Lower bounds from smaller clusters, for charges (+4, +1, −3, −2) of masses (5, 5, 5, 1) in a plane

Four point charges move in a continuous plane, with H = Σ pᵢ²/2mᵢ + Σᵢ<ⱼ qᵢqⱼ/rᵢⱼ and ħ = 1. Particles 1 to 4 have charges +4, +1, −3, −2 and masses 5, 5, 5, 1. E is the bottom of the spectrum, at zero total momentum. Labels such as 13 name groups of particles. Bound E by splitting H.

Bounds are rounded outwards (lower ones down, upper ones up). Gaps, and percentages of them, come from the printed numbers.

If H is split into pieces, E is at least the sum of their ground energies. An attraction −g/r with kinetic energy νk²/2, where the momentum k is conjugate to the separation, has the ground energy −2g²/ν. An isolated pair has ν = 1/mᵢ + 1/mⱼ:
attracting pairs | g | ν | energy alone
13 | 12 | 0.4 | −720
14 | 8 | 1.2 | −320/3
23 | 3 | 0.4 | −45
24 | 2 | 1.2 | −20/3

Drop the repulsions (12, 34) and divide each particle's kinetic energy equally among its attractions. Rounded down, the pairs get ν₁₃ = ν₂₃ = 0.2; ν₁₄ = ν₂₄ = 0.6, so E ≥ −2[144/0.2 + 64/0.6 + 9/0.2 + 4/0.6] ≥ −1756.7. Better, particle 1 gives all to 13; 2 gives all to 23; 3 gives all to 13; 4 gives 0.8 to 14 and 0.2 to 24. Then ν₁₃ = 0.4; ν₁₄ = 0.8; ν₂₃ = ν₂₄ = 0.2, and E ≥ −2[144/0.4 + 64/0.8 + 9/0.2 + 4/0.2] = −1010.0.

At zero total momentum p₁ can be eliminated, and any combination Σcₙpₙ with cⱼ − cᵢ = 1 (and c₁ = 0) is conjugate to the separation of i and j. A semidefinite program picks
k₁₃ = 0.531p₂ + p₃ + 0.435p₄, ν₁₃ = 0.397
k₁₄ = 0.127p₂ + 0.031p₃ + p₄, ν₁₄ = 0.987
k₂₃ = −0.938p₂ + 0.062p₃ − 0.174p₄, ν₂₃ = 0.274
k₂₄ = −0.327p₂ − 0.005p₃ + 0.673p₄, ν₂₄ = 0.281
To three decimals, Σνk² is 0.399p₂² + 0.399p₃² + 1.198p₄² + 0.398p₂·p₃ + 0.4p₂·p₄ + 0.399p₃·p₄, and twice the kinetic energy is 0.4p₂² + 0.4p₃² + 1.2p₄² + 0.4p₂·p₃ + 0.4p₂·p₄ + 0.4p₃·p₄. Unrounded, the latter minus the former is positive semidefinite. So E ≥ −2[144/0.397 + 64/0.987 + 9/0.274 + 4/0.281] ≥ −949.3.

A triple can also keep part of a repulsion. Each takes a positive part of the kinetic form, which fixes its three ν (rounded here, with their shares of the isolated values; the rest of each is spent in triples that lack that pair). Its energy is at least inf (hφ)/φ for its Hamiltonian h and any φ > 0 (Barta). Here log φ is a polynomial of 255 terms in compactified distances, and Bernstein expansions verify the infimum. With optimized shares:
134: potential −8.16/r₁₃ − 6.72/r₁₄ + 6/r₃₄, with ν₁₃ = 0.2719 (68%), ν₁₄ = 0.6100 (51%), ν₃₄ = 0.5398 (45%). Its pair 13 alone would have −489.8, and the triple is above −495.33.
123: potential −3.84/r₁₃ − 3/r₂₃ + 3/r₁₂, with ν₁₃ = 0.1281 (32%), ν₂₃ = 0.1974 (49%), ν₁₂ = 0.1067 (27%). Its pair 13 alone would have −230.2, and the triple is above −231.60.
124: potential −1.28/r₁₄ − 2/r₂₄ + 1/r₁₂, with ν₁₄ = 0.5725 (48%), ν₂₄ = 0.9437 (79%), ν₁₂ = 0.1088 (27%). Its pair 24 alone would have −8.477, and the triple is above −12.31, by a smaller φ of 71 terms.
No attraction goes to 234. So E ≥ −495.33 − 231.60 − 12.31 ≥ −739.3.

From above, 200 correlated Gaussians give E ≤ −732.5, in ball arithmetic. Relative to that energy:
pieces | E ≥ | gap | seconds
pairs, equal shares | −1756.7 | 140% | –
pairs, tuned shares | −1010.0 | 38% | –
pairs, mixed momenta | −949.3 | 30% | 0.04
triples | −739.3 | 0.93% | 170
Thus −739.3 ≤ E ≤ −732.5, from the row for triples. Triples close 97% of the gap that pairs leave.

The rest is uncertified. The triples' own trial energies add up to −734.4, so up to about 72% of their gap comes from bounding them, and the rest from the splitting. With the repulsions dropped, the best triples would give about −938. In the Gaussian state the repulsion is 19.0 (12) and 48.1 (34), or 31% of the pairs' gap of 216.8. Each triple's mean in that state exceeds its bound. The last column is the loss, relative to |E|, of the best splitting without that triple and its copies.
triple | mean | excess, over all copies | loss without it
134 | −492.26 | 3.07 | 14%
123 | −229.70 | 1.90 | 7.3%
124 | −10.63 | 1.68 | 0.90%

The relaxations' optimal ⟨1/r⟩, beside the Gaussian state's:
pairs | coupling | pairs' optimum | triples' optimum | Gaussians
12 | +4 | dropped | 5.0 | 4.75
13 | −12 | 121 | 120 | 120
14 | −8 | 32.4 | 9.2 | 8.36
23 | −3 | 43.8 | 5.7 | 4.81
24 | −2 | 28.5 | 7.8 | 6.64
34 | +6 | dropped | 8.5 | 8.01